A Delsarte–Yudin test of a cyclic code of length 63 and dimension 10 over GF(2) as a ground state of 1/(r² + 1) on S⁶²

N = 1024 classical particles lie on the unit sphere in ℝ⁶³, and r is the chord between two. The energy E sums 1/(r² + 1) over all 523776 pairs, and E₀ is its minimum. The candidate is the sequences of length 63 over GF(2) that obey the linear recurrence with characteristic polynomial z¹⁰ + z⁹ + z⁶ + z⁵ + z³ + 1, with each symbol replaced by ±1 and the whole vector normalized.

Bounds are rounded outwards (lower ones down, upper ones up). Unlike other decimals, differences from a bound (also as percentages) use its printed value.

Words that differ in w places have the inner product 1 − (2/63)w. The code is linear, and listing it gives each word's partners as 196 at w = 27, 252 at w = 28, 63 at w = 31, 63 at w = 32, 252 at w = 35, 196 at w = 36, 1 at w = 63.

With t = x·y = 1 − r²/2, a pair has f(t) = 1/(3 − 2t). The zonal polynomials of S⁶² are P₁ = t, P₂ = (63t² − 1)/62, P₃ = (65t³ − 3t)/62, P₄ = (4355t⁴ − 390t² + 3)/3968, … Decimals are calculated from unrounded values, and then rounded.
t | partners n | f | P₂ | P₃ | P₄
−1 | 1 | 1/5 | 1 | −1 | 1
−1/7 | 196 | 7/23 | 1/217 | 41/10633 | −59/74431
−1/9 | 252 | 9/29 | −1/279 | 89/22599 | −59/203391
−1/63 | 63 | 63/191 | −1/63 | 191/250047 | 0.00073135
1/63 | 63 | 63/187 | −1/63 | −191/250047 | 0.00073135
1/9 | 252 | 9/25 | −1/279 | −89/22599 | −59/203391
1/7 | 196 | 7/19 | 1/217 | −41/10633 | −59/74431
So E/N = ½ Σ n f = 171.49715. The candidate's structure factors S_k = 1 + Σ n P_k are S₁ = 0, S₂ = 0, S₃ = 0, S₄ = 1.6352, so it's a 3-design. Any configuration's S_k are sums of squares, and for h = Σ c_k P_k,
2E/N = 1024c₀ − h(1) + Σ n (f − h) + Σ_(k≥1) c_k S_k.
A bound needs h ≤ f and c₁, c₂, … ≥ 0.

In an ideal 3-design, the 1023 partners would have Σt = −1, Σt² = 961/63, Σt³ = −1. Gauss quadrature puts them at the roots of 30240t² + 1953t − 449, that is at −0.1583, 0.0938, with weights 384.44, 638.56. Let h touch f nearby. The divided differences of f at −1/6, −1/6, 1/10, 1/10 are
order 0: 3/10, 3/10, 5/14, 5/14
order 1: 9/50, 3/14, 25/98
order 2: 9/70, 15/98
order 3: 9/98
Newton's products expand as
t + 1/6 = 1/6 + P₁
(t + 1/6)² = 11/252 + (1/3) P₁ + (62/63) P₂
(t + 1/6)²(t − 1/10) = 1/1080 + (19/468) P₁ + (31/135) P₂ + (62/65) P₃
So h = 19739/58800 + (28867/127400) P₁ + (31/210) P₂ + (279/3185) P₃. The slack f − h = (9/98)(t + 1/6)²(t − 1/10)²/(3/2 − t) is nonnegative on [−1, 1). Hence E₀/N ≥ (1024c₀ − h(1))/2 = (1024 × 19739/58800 − 319/400)/2, and
171.4782 ≤ E₀/N ≤ 171.4972.

These bounds differ by 0.0190, which is 8.2% of the 0.231 saved over random positions. Of the slack, 81.7% comes from t = −1, 1.0% from t = −1/7, 5.2% from t = −1/9, 3.1% from t = −1/63, 2.4% from t = 1/63, 0.4% from t = 1/9 and 6.2% from t = 1/7.

Lower degrees give 170.3 (degree 1, contacts at −0.001) and 171.07 (degree 2, contacts at −1, 0.014).